How a potential on N polarizes the rest of fluoramine

Fluoramine, NH₂F, has the mirror plane yz, with z pointing from N to F and the NH₂ bisector tilted by ω from −z towards +y. It has N–H = 1.03 Å, N–F = 1.42 Å, ∠HNH = 104° and ω = 70°. Ĥ is the Coulomb Hamiltonian of 14 electrons (4 more are frozen) in 10 orbitals: 3a′² 4a′² 1a″² 5a′² 6a′² 2a″² 7a′² of Hartree–Fock (RHF) in cc-pVDZ, and the 3 virtual combinations closest to the STO-3G space. Its rounded integrals define a finite-basis problem, not the continuum one. Energies are in Eh, with totals counted from E(RHF) = −154.971 Eh. The Fock levels are 3a′ −1.593 (84% on F), 4a′ −1.127 (57% on N), 1a″ −0.731 (40% on N), 5a′ −0.692 (66% on F), 6a′ −0.649 (74% on F), 2a″ −0.576 (63% on F), 7a′ −0.462 (75% on N), 8a′ 0.375 (63% on N), 9a′ 0.544 (60% on H) and 3a″ 0.562 (58% on H). Percentages are uncertified weights of orbitals on sets of like atoms and, below, of vectors in excitations i → a of the RHF determinant (only the largest are listed).

ψ is the lowest of 2528 ¹A′ states (in Cs), with energy E₀. Let O_b be the number of valence electrons on atom b, in Löwdin-orthogonalized projections of the valence STO-3G functions. Adding −εO_a to Ĥ, where a is N, changes ⟨O_b⟩ by εR_b to first order. Bound R_b, first when b is one of the H atoms, 1 bond away. Bounds are rounded outwards. Widths are taken from the printed bounds; other table entries, intermediate steps and diagnostics use unrounded values.

As an exception, the self-response's ratio to the uncoupled one comes from the printed numbers. Its range is rounded outwards.

R_b = 2⟨f|K⁻¹|g⟩, where K = Ĥ − E₀, and f and g are the parts of O_aψ and O_bψ orthogonal to ψ. An untimed diagonalization, then verified, supplies ψ and the gap in K ⪰ Δ for each symmetry in which f has a part:
symmetry | states | lowest state | Δ | f consists of | ‖f‖ | ‖g‖ | ⟨f, g⟩
¹A′ | 2527 | 85% 7a′ → 8a′ | 0.334 | 23% 4a′ → 9a′ and 22% 1a″ → 3a″ | 0.9938 | 0.4294 | −0.3427

For any x and y, with residuals r = f − Kx and s = g − Ky, J = ⟨f, y⟩ + ⟨x, s⟩ is off by ⟨r|K⁻¹|s⟩. As ‖2K⁻¹ − 1/Δ‖ ≤ 1/Δ, R_b lies in 2J + (⟨r, s⟩ ± ‖r‖‖s‖)/Δ (Barnsley–Robinson). With x = y = 0 this is (−0.3427 ± 0.9938×0.4294)/0.334 ≈ [−2.31, 0.26]. Taking x = f/ω, with f's mean excitation energy ω = 1.21, and y likewise, gives −0.5662 + (−0.01063 ± 0.2157×0.09784)/0.334 ≈ [−0.67, −0.53]. Later rows make J stationary in larger spaces: the span of O_cψ over all atoms c, or excitations of the determinant. Widths are relative to the uncertified R_b = −0.581.
x and y | dimension | ms | 2J | centre shift | ± | R_b | relative width | R_a
x = y = 0 | 0 | 22 | 0 | −1.026 | 1.278 | [−2.31, 0.26] | 442% | [0.00, 5.92]
x ∝ f, y ∝ g | 1 | 35 | −0.566 | −0.032 | 0.063 | [−0.67, −0.53] | 24% | [1.63, 1.92]
span of all O_cψ | 2 | 30 | −0.566 | −0.025 | 0.059 | [−0.65, −0.53] | 21% | [1.63, 1.92]
singles | 12 | 69 | −0.491 | −0.358 | 0.432 | [−1.29, −0.41] | 151% | [1.43, 3.60]
up to doubles | 135 | 77 | −0.496 | −0.347 | 0.391 | [−1.24, −0.45] | 136% | [1.48, 3.42]
up to triples | 603 | 85 | −0.5771 | −0.0211 | 0.0248 | [−0.623, −0.573] | 8.6% | [1.70, 1.84]
up to quadruples | 1527 | 220 | −0.5783 | −0.0148 | 0.0153 | [−0.609, −0.577] | 5.5% | [1.710, 1.789]
up to quintuples | 2267 | 440 | −0.580528 | −0.00006 | 0.000096 | [−0.58069, −0.58049] | 0.034% | [1.71675, 1.71731]

The 2 vectors made from the correlated ψ give an interval 6.6 times narrower than the 135 excitations of the determinant.

For all atoms, beside the uncertified sum over uncoupled RHF orbitals:
b | bonds from N | ⟨f, g⟩ | uncoupled | x ∝ f, y ∝ g | span of all O_cψ | up to quintuples | first of all the trial spaces to fix the sign
N | 0 | 0.9877 | 2.201 | [1.63, 1.92] | [1.63, 1.92] | [1.71675, 1.71731] | x ∝ f, y ∝ g
F | 1 | −0.3024 | −0.780 | [−0.75, −0.45] | [−0.74, −0.45] | [−0.55607, −0.55563] | x ∝ f, y ∝ g
H (×2) | 1 | −0.3427 | −0.710 | [−0.67, −0.53] | [−0.65, −0.53] | [−0.58069, −0.58049] | x ∝ f, y ∝ g

The signs provably alternate with the number of bonds. By the best bounds on R_a, the self-response is 0.77 to 0.79 times the uncoupled one.